Bazley's bounds for two electrons on a sphere

Two electrons on the surface of a sphere in ℝ³ have H = −½(∇₁² + ∇₂²) + V, with V = 1/r along the chord r, for unit radius. For a radius of 1 bohr the energy is E hartree. E is the lowest level of symmetry ³P°, whose states are functions of r times z₁ − z₂.

Bounds are rounded outwards (lower ones down, upper ones up). Gaps and other percentages come from the printed numbers.

Write the state as f(r) times the free state with orbital momenta 0 and 1. On f, H = 1 + K + V, and means ⟨…⟩ have the weight r³ on [0, 2]. Here Krᵏ = ¼k(k + 4) rᵏ − k(k + 2) rᵏ⁻², so Kr² = −8 + 3r² and Kr⁴ = −24r² + 8r⁴. ⟨Krᵏ⟩ = 0 and ⟨r⟩ = 8/5 give ⟨r⁻¹⟩ = 2/3, ⟨r²⟩ = 8/3, ⟨r³⟩ = 32/7, ⟨r⁴⟩ = 8, ⟨r⁵⟩ = 128/9, ⟨r⁶⟩ = 128/5, ⟨r⁷⟩ = 512/11, ⟨r⁸⟩ = 256/3 and ⟨r⁹⟩ = 2048/13.

K has eigenfunctions f₀ = 1, f₁ = 1 − (3/8)r² and f₂ = 1 − r² + (5/24)r⁴, at 0, 3 and 8, and ⟨f₁²⟩ = ⟨1 − (3/4)r² + (9/64)r⁴⟩ = 1 − 2 + 9/8 = 1/8 and ⟨f₂²⟩ = ⟨1 − 2r² + (17/12)r⁴ − (5/12)r⁶ + (25/576)r⁸⟩ = 1 − 16/3 + 34/3 − 32/3 + 100/27 = 1/27. If P projects on the first n, Schwarz's inequality gives Bazley's V ≥ P(PV⁻¹P)⁻¹P. K plus this smaller operator is an n × n matrix with all other levels untouched, so its levels are lower bounds. V⁻¹ = r needs
⟨f₀|r|f₀⟩ = ⟨r⟩ = 8/5
⟨f₀|r|f₁⟩ = ⟨r − (3/8)r³⟩ = 8/5 − 12/7 = −4/35
⟨f₁|r|f₁⟩ = ⟨r − (3/4)r³ + (9/64)r⁵⟩ = 8/5 − 24/7 + 2 = 6/35
⟨f₀|r|f₂⟩ = ⟨r − r³ + (5/24)r⁵⟩ = 8/5 − 32/7 + 80/27 = −8/945
⟨f₁|r|f₂⟩ = ⟨r − (11/8)r³ + (7/12)r⁵ − (5/64)r⁷⟩ = 8/5 − 44/7 + 224/27 − 40/11 = −268/10395
⟨f₂|r|f₂⟩ = ⟨r − 2r³ + (17/12)r⁵ − (5/12)r⁷ + (25/576)r⁹⟩ = 8/5 − 64/7 + 544/27 − 640/33 + 800/117 = 6616/135135.
Normalized, V⁻¹ ≈ [[1.600, −0.3232, −0.04399], [−0.3232, 1.371, −0.3789], [−0.04399, −0.3789, 1.322]], which is inverted before rounding.
n = 1 gives the level 1/(8/5) ≈ 0.625 < 3, so E − 1 ≥ 0.625.
For n = 2, inverting and adding K gives [[0.6563, 0.1547], [0.1547, 3.7656]], with lowest eigenvalue 2.21095 − √(1.55465² + 0.1547²) ≈ 0.649 < 8, so E − 1 ≥ 0.648.
For n = 3, inverting and adding K gives [[0.6626, 0.1762, 0.0726], [0.1762, 3.8388, 0.2463], [0.0726, 0.2463, 8.8295]], with lowest eigenvalue 0.652 < 15, so E − 1 ≥ 0.652.

From above, ⟨1/r − (3/8)r⟩ = 2/3 − 3/5 = 1/15 and ⟨1/r − (3/4)r + (9/64)r³⟩ = 2/3 − 6/5 + 9/14 = 23/210 give the Ritz matrix [[0.667, 0.189], [0.189, 3.876]], with lowest eigenvalue 2.2715 − √(1.6045² + 0.189²) ≈ 0.656. Here are the bounds on E − 1, with gaps relative to V's shift of this level, about 0.655.
n | lower | upper | gap
1 | 0.625 | 0.667 | 6.4%
2 | 0.6485 | 0.6557 | 1.1%
4 | 0.6535 | 0.6548 | 0.20%
8 | 0.65447 | 0.65464 | 0.026%
16 | 0.654609 | 0.654632 | 0.0035%
32 | 0.6546285 | 0.6546315 | 0.00046%
The last step divides the gap by 0.0035/0.00046 ≈ 7.6 ≈ 2^2.9, and 97% of the rest is the lower bound's, measured from the middle of the final enclosure. Even functions miss the cusp f′(0)/f(0) = 1/3. Inner projections and Rayleigh–Ritz on 6 powers of r, odd ones included (20 ms), give 0.65463142085 ≤ E − 1 ≤ 0.65463142095. Altogether 1.65463142085 ≤ E ≤ 1.65463142095.